Bottom of the lowest band, from local energies, in an orthorhombic lattice with space group P2₁2₁2

A particle in the infinite continuum has H = −∇² + V, where

V = −0.4 C₁ + 0.6 C₂ − 0.6 C₃ + 0.8 C₄
C₁ = cos z
C₂ = cos x cos y
C₃ = cos x sin z
C₄ = sin x sin y sin z

The coordinates are the phases bᵢ·r of the cell's reciprocal basis, so ∇² = ∂x² + 1.5∂y² + 2∂z², with energies in units of ħ²b₁²/2m. Reciprocal vectors G = (h, j, l) have integer entries, and |G|² = h² + 1.5j² + 2l². Bound the least energy E₀, which is measured from V's mean.

Bounds are rounded outwards (lower ones down, upper ones up). Percentages come from the printed numbers.

Term by term V ≥ −(0.4×1 + 0.6×1 + 0.6×1 + 0.8×1) = −2.4, and subdividing the cell proves V ≥ v = −1.33. To improve on E₀ ≥ −1.33, write H = (∇ + ∇S)†·(∇ + ∇S) + ε, with S real and periodic. Here ε = V + ∇²S − |∇S|² is the local energy of exp(−S). The first term is nonnegative and annihilates exp(−S), so min ε ≤ E₀ ≤ max ε (Barta).

Build S from C₁, C₂, C₃ and C₄. Each symmetrized wave C below has −∇²C = tC, so its coefficient in ∇Cᵢ·∇Cⱼ is that in CᵢCⱼ times (tᵢ + tⱼ − t)/2.

wave | t | size at most
C₁ | 2 | 1
C₂ | 2.5 | 1
C₃ | 3 | 1
C₄ | 4.5 | 1
C₅ = cos y sin z | 3.5 | 1
C₆ = cos 2x | 4 | 1
C₇ = cos x cos y cos z | 4.5 | 1
C₈ = sin 2x sin y | 5.5 | 1
C₉ = cos 2y | 6 | 1
C₁₀ = cos 2x cos y sin z | 7.5 | 1
C₁₁ = cos 2z | 8 | 1
C₁₂ = cos x sin 2z | 9 | 1
C₁₃ = cos 2x cos 2y | 10 | 1
C₁₄ = sin x sin y sin 2z | 10.5 | 1
C₁₅ = sin 2x sin 2y sin z | 12 | 1
C₁₆ = cos 2x cos 2z | 12 | 1
C₁₇ = sin 2x sin y cos 2z | 13.5 | 1
C₁₈ = cos 2y cos 2z | 14 | 1
C₁₉ = cos 2x cos 2y cos 2z | 18 | 1

C₁² = 1/2 + (1/2) C₁₁, so |∇C₁|² = 1 − C₁₁
C₁C₂ = C₇, so ∇C₁·∇C₂ = 0
C₁C₃ = (1/2) C₁₂, so ∇C₁·∇C₃ = −C₁₂
C₁C₄ = (1/2) C₁₄, so ∇C₁·∇C₄ = −C₁₄
C₂² = 1/4 + (1/4) C₆ + (1/4) C₉ + (1/4) C₁₃, so |∇C₂|² = 5/8 + (1/8) C₆ − (1/8) C₉ − (5/8) C₁₃
C₂C₃ = (1/2) C₅ + (1/2) C₁₀, so ∇C₂·∇C₃ = (1/2) C₅ − (1/2) C₁₀
C₂C₄ = (1/4) C₁₅, so ∇C₂·∇C₄ = −(5/8) C₁₅
C₃² = 1/4 + (1/4) C₆ − (1/4) C₁₁ − (1/4) C₁₆, so |∇C₃|² = 3/4 + (1/4) C₆ + (1/4) C₁₁ + (3/4) C₁₆
C₃C₄ = (1/4) C₈ − (1/4) C₁₇, so ∇C₃·∇C₄ = (1/4) C₈ + (3/4) C₁₇
C₄² = 1/8 − (1/8) C₆ − (1/8) C₉ − (1/8) C₁₁ + (1/8) C₁₃ + (1/8) C₁₆ + (1/8) C₁₈ − (1/8) C₁₉, so |∇C₄|² = 9/16 − (5/16) C₆ − (3/16) C₉ − (1/16) C₁₁ − (1/16) C₁₃ − (3/16) C₁₆ − (5/16) C₁₈ + (9/16) C₁₉

For S = s₁C₁ + s₂C₂ + s₃C₃ + s₄C₄, ε has mean −s₁² − 0.625 s₂² − 0.75 s₃² − 0.5625 s₄², and its terms include C₁ times −0.4 − 2 s₁, C₂ times 0.6 − 2.5 s₂, C₃ times −0.6 − 3 s₃ and C₄ times 0.8 − 4.5 s₄.

The coefficients −0.2, 0.24, −0.2 and 8/45 would make ∇²S cancel V. Tuned for a term-by-term estimate, S = −0.2 C₁ + 0.24 C₂ − 0.2 C₃ + 0.18 C₄ gives
ε = −0.124225 − 0.01 C₄ + 0.048 C₅ − 0.007075 C₆ + 0.018 C₈ + 0.013275 C₉ − 0.048 C₁₀ + 0.032025 C₁₁ + 0.08 C₁₂ + 0.038025 C₁₃ − 0.072 C₁₄ + 0.054 C₁₅ − 0.023925 C₁₆ + 0.054 C₁₇ + 0.010125 C₁₈ − 0.018225 C₁₉.
The waves add up to at most 0.5267 in size, so E₀ ≥ −0.651.

Tuned for the true minimum, S = −0.16 C₁ + 0.22 C₂ − 0.18 C₃ + 0.16 C₄ gives
ε = −0.09455 − 0.08 C₁ + 0.05 C₂ − 0.06 C₃ + 0.08 C₄ + 0.0396 C₅ − 0.00615 C₆ + 0.0144 C₈ + 0.01085 C₉ − 0.0396 C₁₀ + 0.0191 C₁₁ + 0.0576 C₁₂ + 0.03185 C₁₃ − 0.0512 C₁₄ + 0.044 C₁₅ − 0.0195 C₁₆ + 0.0432 C₁₇ + 0.008 C₁₈ − 0.0144 C₁₉.
At (π/2, 0, 3π/2), ε ≈ −0.250, and subdivision proves −0.270 ≤ ε ≤ 0.15 everywhere.

Since min ε is concave in S, it can be maximized numerically, and then proved by subdivision. The listed waves join S in order of their terms' sizes in the last ε above. The shortfall is measured from the upper end of −0.12185 ≤ E₀ ≤ −0.12184, which Ritz's method and a Schur complement give in 487 fully symmetric functions (the ground state is positive, so it has that symmetry).

waves in S | rounded coefficients of C₁, C₂, C₃, C₄ | E₀ ≥ | relative shortfall | time
C₁, C₂, C₃ and C₄ | −0.15, 0.21, −0.18, 0.16 | −0.268 | 120% | 0.1 s
+ C₁₂, C₁₄ | −0.15, 0.21, −0.18, 0.16 | −0.267 | 119% (little gain) | 0.2 s
+ C₅, C₁₅, C₁₇ | −0.18, 0.22, −0.19, 0.17 | −0.208 | 71% | 0.4 s
+ C₈, C₁₀, C₁₁, C₁₃, C₁₆ | −0.19, 0.24, −0.20, 0.17 | −0.149 | 22% | 0.8 s
+ C₆, C₇, C₉, C₁₈, C₁₉ | −0.19, 0.24, −0.20, 0.17 | −0.139 | 14% | 1.7 s
+ 19 more from the previous row's ε | −0.19, 0.24, −0.20, 0.18 | −0.1295 | 6.3% | 0.9 s

Add one wave to C₁, C₂, C₃ and C₄ and optimize again, for six of the 15 others. C₅ with a rounded coefficient of 0.0051 gives E₀ ≥ −0.252 (removing 11% of the shortfall) and C₁₀ with −0.0062 gives −0.247 (14%). C₁₂, C₁₄, C₁₅ and C₁₇ each remove little or nothing.

Second-order perturbation theory gives −0.4²×(1/2)/2 − 0.6²×(1/4)/2.5 − 0.6²×(1/4)/3 − 0.8²×(1/8)/4.5 ≈ −0.1238, which is provably too low, by about 1.6% of |E₀|.